Nine neutrons in the 0i13/2 shell with J = 0 and J = 2 pairing: bounds on the lowest I = 3/2 level

Nine neutrons occupy one j = 13/2 orbit, a finite basis of 14 states, as in the simplest model of ¹⁹¹Pb on a ¹⁸²Pb core. In MeV,
H = −n₀ − n₂,
where n_J counts the pairs of angular momentum J = 0, 2, …, 12. Bound E, the lowest of the three levels with total spin I = 3/2.

Bounds are rounded outwards (lower ones down, upper ones up), and the certificate's collected terms down. Gaps and percentages come from the printed numbers.

⟨H⟩ depends only on the mean n_J ≥ 0, so minimizing it under any conditions that every state obeys bounds E from below. There are 9·8/2 = 36 pairs, so E ≥ 36·(−1) = −36. Written as a sum over pairs, I² fixes X = 6 n₂ + 20 n₄ + 42 n₆ + 72 n₈ + 110 n₁₀ + 156 n₁₂ at I(I + 1) + 9·7·j(j + 1) = 15/4 + 12285/4 = 3075. These sum rules give −16.94, at n₂ = 847/50 and n₁₂ = 953/50.

The square of the rank-k multipole operator (k = 2, …, 13) can't be negative. Recoupled into pairs, it is G_k = 9 + 2 Σ R_k(J) n_J ≥ 0, with R_k(J) = −14{13/2 13/2 J; 13/2 13/2 k} (a 6j symbol). The five holes form pairs too. In a channel of w = 2J + 1 states, reordering the operators counts h_J = n_J + w(1 − 2·9/14) ≥ 0 of them, so n₀ ≥ 2/7, n₂ ≥ 10/7, n₄ ≥ 18/7, n₆ ≥ 26/7, n₈ ≥ 34/7, n₁₀ ≥ 6 and n₁₂ ≥ 50/7. With v particles unpaired (the seniority), the quasi-spin Casimir gives n₀ = (9 − v)(7 − v)/28. The levels divide into 1 with v = 3 and 2 with v = 5, so n₀ ≤ 6/7.

Of these 20 inequalities the minimum violates eleven. Each step imposes the violated one that raises the bound most. Only the closest runners-up are named, and bounds come from the unrounded minima.
1. G₁₃ ≈ 9 − 2 n₀ − 1.3 n₂ − 0.4673 n₄ − 0.0885 n₆ − 0.008 n₈ − 0.0003 n₁₀ − 3×10⁻⁶ n₁₂ is −13.0 there. Imposing G₁₃ ≥ 0 gives E ≥ −6.90, at n₂ ≈ 6.89, n₈ ≈ 4.43 and n₁₀ ≈ 24.68. In its place, G₃ (which was −27) would give −8.32, G₅ (which was −13) would give −13.86 and n₆ ≥ 26/7 would give −14.12.
2. Imposing n₄ ≥ 18/7 gives E ≥ −5.99, at n₂ ≈ 5.99, n₄ = 18/7, n₈ ≈ 0.812 and n₁₀ ≈ 26.63. In its place, G₁₀ (which was −4.3) would give −6.46, n₆ ≥ 26/7 would give −6.67 and n₀ ≥ 2/7 would give −6.74.
3. Imposing n₆ ≥ 26/7 gives E ≥ −5.75, at n₂ ≈ 5.74, n₄ = 18/7, n₆ = 26/7, n₁₀ ≈ 19.71 and n₁₂ ≈ 4.26. In its place, n₀ ≥ 2/7 would give −5.84.
4. Imposing n₀ ≥ 2/7 gives E ≥ −5.59, at n₀ = 2/7, n₂ ≈ 5.30, n₄ = 18/7, n₆ = 26/7, n₁₀ ≈ 20.17 and n₁₂ ≈ 3.95. In its place, G₃ (which was −7.4) would give −5.70.
5. G₃ = 9 − (48620 n₀ + 31603 n₂ + 2105 n₄ − 19994 n₆ − 16654 n₈ + 10725 n₁₀ + 17303 n₁₂)/24310 is −7.34 there. Imposing G₃ ≥ 0 gives E ≥ −5.55, at n₀ = 2/7, n₂ ≈ 5.255, n₄ = 18/7, n₆ = 26/7, n₈ ≈ 8.061, n₁₀ ≈ 5.608 and n₁₂ ≈ 10.505. In its place, G₈ (which was −8.8) would give −5.56.
6. G₅ = 9 − (184756 n₀ + 39083 n₂ − 81415 n₄ − 2886 n₆ + 64614 n₈ − 60159 n₁₀ + 73931 n₁₂)/92378 is −1.81 there. Imposing G₅ ≥ 0 gives E ≥ −5.33, at n₀ = 2/7, n₂ ≈ 5.043, n₄ = 18/7, n₆ = 26/7, n₈ ≈ 7.715, n₁₀ ≈ 6.931 and n₁₂ ≈ 9.740. In its place, G₁₀ (which was −0.88) would give −5.47.
7. G₁₀ = 9 + (50388 n₀ − 24225 n₂ + 14877 n₄ − 2910 n₆ − 17610 n₈ − 3607 n₁₀ − 117 n₁₂)/25194 is −0.618 there. Imposing G₁₀ ≥ 0 gives E ≥ −5.30, at n₀ = 2/7, n₂ ≈ 5.01, n₄ = 18/7, n₆ ≈ 4.60, n₈ ≈ 6.82, n₁₀ ≈ 6.50 and n₁₂ ≈ 10.22.
Now all 20 hold, and G₁₃ and n₆ ≥ 26/7 are no longer tight. For a certificate, subtract the conditions with rounded multipliers, collect terms, and give all 36 pairs the lowest coefficient:
H ≥ H − 0.29007 h₄ − 0.2782 h₀ − 0.33643 G₃ − 0.10965 G₅ − 0.054655 G₁₀ − 0.0052744 (X − 3075)
≥ 12.5375 − 0.4954 n₀ − 0.4954 n₂ − 0.4954 n₄ − 0.4954 n₆ − 0.4954 n₈ − 0.4954 n₁₀ − 0.4954 n₁₂
≥ 12.5375 − 36·0.4954 ≥ −5.30.
Leaving out one group at a time, the linear program falls to −7.22 without the odd-rank G_k, to −5.84 without the hole pairs and to −5.33 without the even-rank G_k, and can spare seniority.

Trial states in this sector bound E from above. The one of seniority 3, with n_J ≈ 0.86, 1.83, 3.10, 6.80, 6.96, 7.64, 8.81, gives E ≤ −2.68. One of greatest G₂, with n_J ≈ 0.30, 2.47, 4.48, 5.07, 6.76, 8.02, 8.90, gives E ≤ −2.77. The best I = 3/2 vector in 101 determinants (80 ms), with n_J ≈ 0.30, 2.65, 4.12, 5.15, 6.57, 8.67, 8.55, gives E ≤ −2.94. The best vector's excess of 2.36 MeV over −5.30 comes from the certificate's terms (multiplier times value in the unrounded state), led by 0.33643·3.43 for G₃ (49%), 0.10965·5.29 for G₅ (25%), 0.29007·1.55 for h₄ (19%) and 0.054655·3.01 for G₁₀ (7%).

For O of the form a†a†a† (T1) or a†a†a (T2), the three-body terms of O†O + OO† ≥ 0 cancel, which leaves 34 matrix conditions on the n_J, of size ≤ 7. Step 7 violates 15, above all T2 at rank 7/2. That one implies −76 n₀ − 82 n₂ + 163 n₄ + 46 n₆ − 54 n₈ + 67 n₁₀ − 56 n₁₂ ≥ 0, where step 7 has −307, and this cut alone gives −4.93. With all 34, a minimum (uncertified) has n_J ≈ 0.72, 3.66, 2.90, 5.20, 6.27, 7.94, 9.31.
conditions | E ≥ | gap | time
sum rules | −16.94 | 2456% | <1 ms
linear program | −5.30 | 414% | 2 ms
+ T1 | −5.28 | 411% | 30 ms
+ T2 | −4.39 | 254% | 70 ms
Gaps to the upper bound are shares of the 0.57 MeV of binding below −2.37, the mean energy of all states. So −4.39 ≤ E ≤ −2.94 MeV, with the lower bound from the T2 row, whose own certificate isn't printed.

Adding ⟨H⟩ ≤ −2.94 and extremizing each n_J encloses its mean in the true lowest state.
J | linear program | + T1, T2
0 | 0.28 to 0.86 | 0.28 to 0.86
2 | 2.08 to 5.01 | 2.08 to 4.10
4 | 2.57 to 7.20 | 2.57 to 5.79
6 | 3.71 to 9.13 | 3.71 to 8.31
8 | 4.85 to 11.54 | 4.85 to 9.80
10 | 6.00 to 12.20 | 6.00 to 11.48
12 | 7.14 to 11.19 | 7.14 to 10.48